Temple's bound for H₄³⁺ as a rectangle

Nuclei 1,2 (charge 1) are at height z = 3.6, 1.5 from the z axis, at azimuths 0° and 180°; nuclei 3,4 (charge 1) are at height z = −3.6, 1.5 from the z axis, at azimuths 0° and 180°. They are held fixed. An electron in ℝ³, at distances r₁, …, r₄ from them, has H = −½Δ − 1/r₁ − 1/r₂ − 1/r₃ − 1/r₄ in atomic units. We enclose its ground energy E from a trial function's mean ⟨H⟩ and variance σ².

Bounds are rounded outwards (lower ones down, upper ones up), and gaps come from the printed numbers. Each basis's ⟨H⟩ and Eckart's numerator are rounded up, and ρ and Eckart's denominator down.

The point group D₂h makes all 4 sites equivalent. The distances, which the sums use unrounded, are
site | to 1 | to 2 | to 3 | to 4 | others' charge/distance, summed | ⟨H⟩ in its 1s orbital
1 | 0 | 3 | 7.2 | 7.8 | 0.600 | −1.10

The ground state has no node, so the group leaves it unchanged, and all trial functions below are invariant too. If ρ is at most the next level of that symmetry, then ⟨(H−E)(H−ρ)⟩ ≥ 0, so E ≥ ⟨H⟩ − σ²/(ρ − ⟨H⟩) once ⟨H⟩ < ρ. Birman–Schwinger with N Sturmian shells on each of the 4 sites and a bounded tail certifies these floors under the first three such levels:
N | lowest | second | third | time
2 | −2.03 | −1.24 | −1.17 | 20 ms
4 | −1.43 | −0.822 | −0.741 | 10 ms
6 | −1.27 | −0.774 | −0.600 | 20 ms
8 | −1.22 | −0.760 | −0.578 | 50 ms
12 | −1.20 | −0.755 | −0.571 | 0.3 s
19 | −1.188 | −0.7525 | −0.5694 | 7.4 s
So take ρ = −0.753.

As a first trial function u, add up
e^(−0.08rᵢ²) + 10e^(−0.4rᵢ²) + 8e^(−2.5rᵢ²) for i = 1–4.
With T = −½Δ and V = T − H, normalized u has ⟨T⟩ = 0.459, ⟨V⟩ = 1.621, ‖Tu‖² = 0.815, 2⟨Tu,Vu⟩ = 2.698 and ⟨V²⟩ = 3.494. So ⟨H⟩ is in [−1.163, −1.162] and σ² = ‖Hu‖² − ⟨H⟩² ≈ 0.815 − 2.698 + 3.494 − 1.351, from unrounded integrals, is at most 0.260, which gives E ≥ −1.163 − 0.260/0.409 ≥ −1.80.

Now give each site Gaussians with exponents 0.02×2.5ʲ, j = 0–31 for s, 1–10 for p, 1–6 for d and 2–4 for f, and keep their combinations of that symmetry; the interval integrals take 2.7 s. Temple uses the Ritz vector, and Lehmann's bound is Temple's maximized over the basis, which grows in j or in angular momentum, whichever gives the smaller σ². The split is the percentage of σ² within 0.12 of a site, from 0.12 to 1.2, and beyond 1.2 (uncertified).
basis | size | ⟨H⟩ | σ² ≤ | split | Temple | Lehmann | its gap/(−E)
s, j≤3 | 4 | −1.117 | 0.265 | 35/53/12 | −1.85 | −1.60 | 41%
s, j≤6 | 7 | −1.168 | 0.207 | 81/15/4 | −1.67 | −1.48 | 26%
s, j≤10 | 11 | −1.170 | 0.0524 | 76/8/16 | −1.30 | −1.28 | 9.3%
s, j≤15 | 16 | −1.1700 | 0.0167 | 25/24/51 | −1.211 | −1.209 | 3.3%
sp, j≤15 | 36 | −1.1844 | 0.00510 | 78/6/16 | −1.197 | −1.196 | 0.98%
sp, j≤20 | 41 | −1.18442 | 0.00154 | 27/19/54 | −1.1880 | −1.1878 | 0.29%
spd, j≤20 | 59 | −1.18502 | 0.000512 | 79/7/14 | −1.1863 | −1.1862 | 0.10%
spd, j≤25 | 64 | −1.185023 | 0.000155 | 30/24/46 | −1.18539 | −1.18531 | 0.024%
spdf, j≤25 | 76 | −1.185051 | 6.01×10⁻⁵ | 71/11/18 | −1.18520 | −1.18518 | 0.011%
spdf, j≤31 | 82 | −1.1850517 | 2.16×10⁻⁵ | 20/31/49 | −1.185102 | −1.185087 | 0.0030%
In the last row Temple's bound is 2.16×10⁻⁵/0.432 ≈ 5.0×10⁻⁵ under ⟨H⟩, and beats the Sturmian floor −1.188.

Raising the top exponent from 4.9 to 191 divides σ² by 4.0 and lifts Temple's bound by 0.37, while the unrounded ⟨H⟩ moves by 0.002. In the row s, j≤6, Lehmann's vector cuts Temple's error, measured from −1.1850517, 1.6-fold although only 82% of it is the wanted state; 2% is the last row's second Ritz state, at −0.752.

Leaving out some of the 82 functions moves the two unrounded bounds as follows:
left out | ⟨H⟩ rises by | Lehmann falls by
j>10 | 7.4×10⁻⁶ | 0.013
exponents up to 0.05 | 6.2×10⁻⁶ | 2.9×10⁻⁶
p | 0.0090 | 0.010
d | 0.00045 | 0.0015
f | 2.8×10⁻⁵ | 0.00013

The second level's floor from N = 2, −1.24, is under E itself and can't serve as ρ. With ρ = −0.822 from N = 4, Temple's last gap would be 5.9×10⁻⁵ in place of 5.0×10⁻⁵. Ignoring symmetry, ρ couldn't exceed the first excited level, about −1.17924 (uncertified), which would widen the gap at least 74-fold. Lehmann's method with two levels under ρ = −0.57 gives E ≥ −1.185076. Its floor for the second level of this symmetry, with the second Ritz value, puts that level in [−0.75230, −0.75169], which is [0.43275, 0.43339] above E. By Eckart's inequality, at most (⟨H⟩ − E)/(ρ − E) ≤ 2.5×10⁻⁵/0.432 ≤ 5.8×10⁻⁵ of the last Ritz vector's squared norm lies outside the true state. Altogether −1.185076 ≤ E ≤ −1.1850517.